OH⁸⁺ at a bond length of 4, lowest δ state: a moment bootstrap for the energy, and which identities to add

An electron moves around two fixed nuclei on the z axis: A, of charge 8, at z = −2, and B, of charge 1, at z = 2. Its distances are a from A and b from B. E is the lowest level with angular momentum 2 about the z axis. In atomic units, without the constant Coulomb energy between A and B,
  H = −∇²/2 + V, with V = −8/a − 1/b.
A large variational calculation gives E ≈ −3.79760 (computed), and the continuum for this symmetry starts at 0. The task is to prove a lower bound without a basis set.

The configurations are |a − b| ≤ 4 ≤ a + b. Let c = (a² + b² − 16)/(2ab), the cosine of the angle between the directions to A and B. The lowest state is unique and has no nodes beyond those that its symmetry forces, so it is χ times a function of a and b, where χ = (x + iy)². As ∇²χ = 0, ∇²(χf) = χΔf, where Δf = ∇²f + 2∇χ·∇f/χ. Then
  |∇a|² = 1, |∇b|² = 1, ∇a·∇b = c, Δa = 6/a, Δb = 6/b.

Let ψ be the lowest state, ⟨X⟩ the mean of X with weight |ψ|², and g = ∇ ln(ψ/χ). For any function f, ⟨f(H − E)⟩ = 0, which after integrating by parts reads
  ⟨f|g|²/2 + f(V − E) − Δf/4⟩ = 0.
For any vector field Y, integrating by parts gives
  ⟨Y·g + div Y/2⟩ = 0,
where div includes the weight |χ|², so that div(h∇v) = ∇h·∇v + hΔv. Here Y and ∇f must stay bounded near the charges, have no jumps, and grow at most like a power, so that no boundary term is left. The bootstrap keeps a few of these identities, forgets that they come from a wave function, and allows any probability distribution of the configuration and of g that satisfies them. The bound is the lowest energy of any allowed distribution. An identity that this distribution already satisfies can't improve it alone. One that it violates may not either, if other distributions tie with it. To prove a bound, add the identities with multipliers, so that f and Y become sums. Completing the square in g gives
  ⟨f(V − E) − Δf/4 + div Y/2 − |Y|²/(2f)⟩ ≤ 0, provided that f ≥ 0.
So if the function in these brackets is nowhere negative with E₀ in place of E, then (E − E₀)⟨f⟩ ≥ 0, and E ≥ E₀. “Proved” means that this was verified rigorously for all configurations by Bernstein subdivision. Proved bounds are rounded down, and the gaps and their percentages come from the bounds and E as printed. Limits are for ε → 0⁺, and a vanishing probability can still add to a mean that is large there. The distributions are rounded, so they meet even the kept identities only to within about 3% of their terms.

Each round scans a list of 22 simple identities for single additions, taking each f with its matching Y. It also looks for groups, by adding all the identities up to some degree and, if they gain, dropping the least useful in turn. It sets aside additions that gain too little, are numerically doubtful, or would bring more than 6 new identities or 17 in all. Of the rest it keeps the one with the largest estimate of ln(old gap/new gap)/(n + 1), even if another has a better bound. Here n is the number of identities added, and the gap is to the computed E. Any other additions shown are picked afterwards, and only if their bounds are worse and don't nearly tie. The tests on the distributions also come afterwards, and play no part in the choice.

Start with (1), (2) and (3):
  (1) f = 1: ⟨|g|²⟩/2 − 8⟨1/a⟩ − ⟨1/b⟩ − E = 0.
  (2) Y = ∇a: ⟨∇a·g⟩ + 3⟨1/a⟩ = 0.
  (3) Y = ∇b: ⟨∇b·g⟩ + 3⟨1/b⟩ = 0.
With f = 1 and Y = 2.67∇a + 0.334∇b, E ≥ −4.52 is proved, which leaves a gap of 0.72 to the computed E.
The allowed distribution with the lowest energy is about this one (computed), which no wave function has:
  probability 1 at a = 2, b = 6 (on the axis, on the side of A), with g = −2.67∇a − 0.33∇b
  probability 0.83ε at a = 4 + ε, b = ε (at B), with g = −2.67∇a − 0.33∇b
  probability 0.5ε at a = ε, b = 4 + ε (at A), with g = −2.67∇a − 0.33∇b

Round 1. Some of the candidate identities, tested on this distribution with E = −4.52:
  (4) f = b: ⟨b|g|²⟩/2 − 3⟨1/b⟩/2 − 1 − 8⟨b/a⟩ − E⟨b⟩ = 0.
    Here the left side is 27.0 − 1.5 − 1.0 − 40.0 + 27.1 ≈ 11.6.
  (5) Y = b∇a: ⟨b∇a·g⟩ + 3⟨b/a⟩ + ⟨c⟩/2 = 0.
    Here the left side is −18.0 + 15.0 + 0.5 ≈ −2.5.
  (6) Y = a∇a: ⟨a∇a·g⟩ + 7/2 = 0.
    Here the left side is −6.00 + 3.50 ≈ −2.50.
  (7) f = ab: ⟨ab|g|²⟩/2 − 3⟨a/b⟩/2 − 3⟨b/a⟩/2 − ⟨a⟩ − 8⟨b⟩ − ⟨c⟩/2 − E⟨ab⟩ = 0.
    Here the left side is 54.0 − 5.5 − 7.5 − 2.0 − 48.0 − 0.5 + 54.2 ≈ 44.7.
  (8) Y = ab∇a: ⟨ab∇a·g⟩ + 7⟨b⟩/2 + ⟨ac⟩/2 = 0.
    Here the left side is −36.0 + 21.0 + 1.0 ≈ −14.0.
  (9) Y = ab∇b: ⟨ab∇b·g⟩ + 7⟨a⟩/2 + ⟨bc⟩/2 = 0.
    Here the left side is −36.0 + 7.0 + 3.0 ≈ −26.0.
  (10) f = a²: ⟨a²|g|²⟩/2 − 7/2 − ⟨a²/b⟩ − 8⟨a⟩ − E⟨a²⟩ = 0.
    Here the left side is 18.0 − 3.5 − 13.9 − 16.0 + 18.1 ≈ 2.7.
  (11) Y = a²∇a: ⟨a²∇a·g⟩ + 4⟨a⟩ = 0.
    Here the left side is −12.0 + 8.0 ≈ −4.0.
  (12) Y = a²∇b: ⟨a²∇b·g⟩ + 3⟨a²/b⟩ + ⟨ac⟩ = 0.
    Here the left side is −12.0 + 41.8 + 2.0 ≈ 31.8.
  (13) f = a: ⟨a|g|²⟩/2 − 3⟨1/a⟩/2 − 8 − ⟨a/b⟩ − E⟨a⟩ = 0.
    Here the left side is 9.00 − 1.50 − 8.00 − 3.65 + 9.04 ≈ 4.89.
  (14) Y = a∇b: ⟨a∇b·g⟩ + 3⟨a/b⟩ + ⟨c⟩/2 = 0.
    Here the left side is −6.0 + 11.0 + 0.5 ≈ 5.5.
Adding identities to those kept so far would give (computed):
  (4), (5) and (6): E ≥ −3.81
  (7), (8) and (9): no gain (meaning under about 1% of what is left to gain)
  (10), (11) and (12): E ≥ −3.83
  (6), (13) and (14): E ≥ −3.89
Keep (4), (5) and (6). Leaving one of them out would give, for example (computed):
  (4) and (5) alone: E ≥ −3.88
  (4) and (6) alone: no gain
With f = 1 + 5.764b and Y = (0.15 − 0.1a + 16b)∇a + 3.79∇b, E ≥ −3.8143 is proved, which leaves a gap of 0.017.
The allowed distribution with the lowest energy is about this one (computed), which no wave function has:
  probability 0.773 at a = 1.18, b = 5.18 (on the axis, on the side of A), with g = −2.69∇a − 0.12∇b
  probability 0.19 at a = 3.65, b = 0.35 (between A and B, on the side of B), with g = −1.78∇a − 1.26∇b
  probability 0.037 at a = 5.9, b = 1.9 (on the axis, on the side of B), with g = −2.51∇a − 0.32∇b
  probability 0.075ε at a = ε, b = 4 + ε (at A), with g = −2.67∇a − 0.16∇b

Round 2. Some of the candidate identities, tested on this distribution with E = −3.8143:
  (15) Y = b∇b: ⟨b∇b·g⟩ + 7/2 = 0.
    Here the left side is −11.4 + 3.5 ≈ −7.9.
Adding identities to those kept so far would give (computed):
  (15): E ≥ −3.8058
Keep (15). With f = 1 + 2.509b and Y = (1.4376 − 0.05a + 7b)∇a + (1.724 − 0.028b)∇b, E ≥ −3.806 is proved, which leaves a gap of 0.0084.
The allowed distribution with the lowest energy is about this one (computed), which no wave function has:
  probability 0.928 at a = 1.28, b = 4.23 (on the side of A), with g = −2.67∇a − 0.14∇b
  probability 0.049 at a = 0.3, b = 3.7 (between A and B, on the side of A), with g = −2.66∇a − 0.16∇b
  probability 0.013 at a = 5.2, b = 1.2 (on the axis, on the side of B), with g = −2.39∇a − 0.42∇b
  probability 0.01 at a = 3.67, b = 0.33 (between A and B, on the side of B), with g = −1.95∇a − 0.938∇b

Round 3. Some of the candidate identities, tested on this distribution with E = −3.806:
  (13) as above.
    Here the left side is 4.72 − 1.34 − 8.00 − 0.45 + 4.97 ≈ −0.10.
  (14) as above.
    Here the left side is −1.32 + 1.36 + 0.13 ≈ 0.17.
  (7) as above.
    Here the left side is 19.1 − 0.7 − 5.5 − 1.3 − 33.0 − 0.1 + 19.7 ≈ −1.8.
  (8) as above.
    Here the left side is −14.0 + 14.4 + 0.2 ≈ 0.6.
  (11) as above.
    Here the left side is −5.26 + 5.23 ≈ −0.03.
  (9) as above.
    Here the left side is −5.16 + 4.57 + 0.56 ≈ −0.03.
  (10) as above.
    Here the left side is 7.1 − 3.5 − 1.1 − 10.5 + 7.7 ≈ −0.3.
  (12) as above.
    Here the left side is −2.38 + 3.19 + 0.40 ≈ 1.21.
Adding identities to those kept so far would give (computed):
  (7), (8), (11), (13) and (14): E ≥ −3.7985
  (7), (8) and (9): E ≥ −3.8057
  (10), (11) and (12): E ≥ −3.8034
Keep (7), (8), (11), (13) and (14). Leaving one of them out would give, for example (computed):
  (7), (8), (13) and (14) alone: E ≥ −3.8011
  (7), (11), (13) and (14) alone: E ≥ −3.8010
With f = 1 − 0.193a − 0.03632b + 0.0442ab and Y = (2.59138 − 0.5209a − 0.08b − 0.0034a² + 0.12ab)∇a + (−0.00656 + 0.0445a − 0.003b)∇b, E ≥ −3.79852 is proved, which leaves a gap of 0.00092.
The allowed distribution with the lowest energy is about this one (computed), which no wave function has:
  probability 0.658 at a = 1.07, b = 4.02 (on the side of A), with g = −2.66∇a − 0.035∇b
  probability 0.27 at a = 1.88, b = 4.87 (on the side of A), with g = −2.67∇a − 0.072∇b
  probability 0.04 at a = 1.6, b = 2.4 (between A and B, on the side of A), with g = −2.61∇a − 0.074∇b
  probability 0.027 at a = 0.26, b = 4.26 (on the axis, on the side of A), with g = −2.66∇a + 0.0092∇b
  probability 0.005 at a = 5.2, b = 2 (on the side of B), with g = −2.29∇a − 0.57∇b

Round 4. Some of the candidate identities, tested on this distribution with E = −3.79852:
  (16) Y = b²∇a: ⟨b²∇a·g⟩ + 3⟨b²/a⟩ + ⟨bc⟩ = 0.
    Here the left side is −47.7 + 46.1 + 1.2 ≈ −0.4.
  (17) f = b²: ⟨b²|g|²⟩/2 − 7/2 − 8⟨b²/a⟩ − ⟨b⟩ − E⟨b²⟩ = 0.
    Here the left side is 64 − 4 − 123 − 4 + 68 ≈ 1.
  (18) Y = b²∇b: ⟨b²∇b·g⟩ + 4⟨b⟩ = 0.
    Here the left side is −16.4 + 16.7 ≈ 0.3.
  (12) as above.
    Here the left side is −2.01 + 1.48 + 0.38 ≈ −0.15.
Adding identities to those kept so far would give (computed):
  (16): E ≥ −3.79842
  (12): E ≥ −3.79837
  (16), (17) and (18): E ≥ −3.79789
Keep (16), (17) and (18). Leaving one of them out would give, for example (computed):
  (17) and (18) alone: E ≥ −3.79822
With f = 1 − 0.243a + 0.39432b + 0.0624ab − 0.0577b² and Y = (2.374437 − 0.6641a + 1.15b − 0.0023a² + 0.17ab − 0.16b²)∇a + (0.25953 + 0.0489a − 0.06606b)∇b, E ≥ −3.7979 is proved, which leaves a gap of 0.00030.

Round 5. Adding identities to those kept so far would give (computed):
  (9): E ≥ −3.797880
  (10) and (12): E ≥ −3.797800
Keep (10) and (12). Leaving one of them out would give, for example (computed):
  (12) alone: E ≥ −3.797843
  (10) alone: E ≥ −3.797813
With f = 1 − 0.138a + 0.186705b − 0.014a² + 0.0438ab − 0.0288b² and Y = (2.544387 − 0.3935a + 0.546b − 0.0407a² + 0.12ab − 0.08b²)∇a + (0.12305 + 0.0503a − 0.0345b − 0.0007a² + 0.00004b²)∇b, E ≥ −3.79781 is proved, which leaves a gap of 0.00021.

With 17 identities, the gap is 0.029% of the first one, and 0.0055% of the binding energy.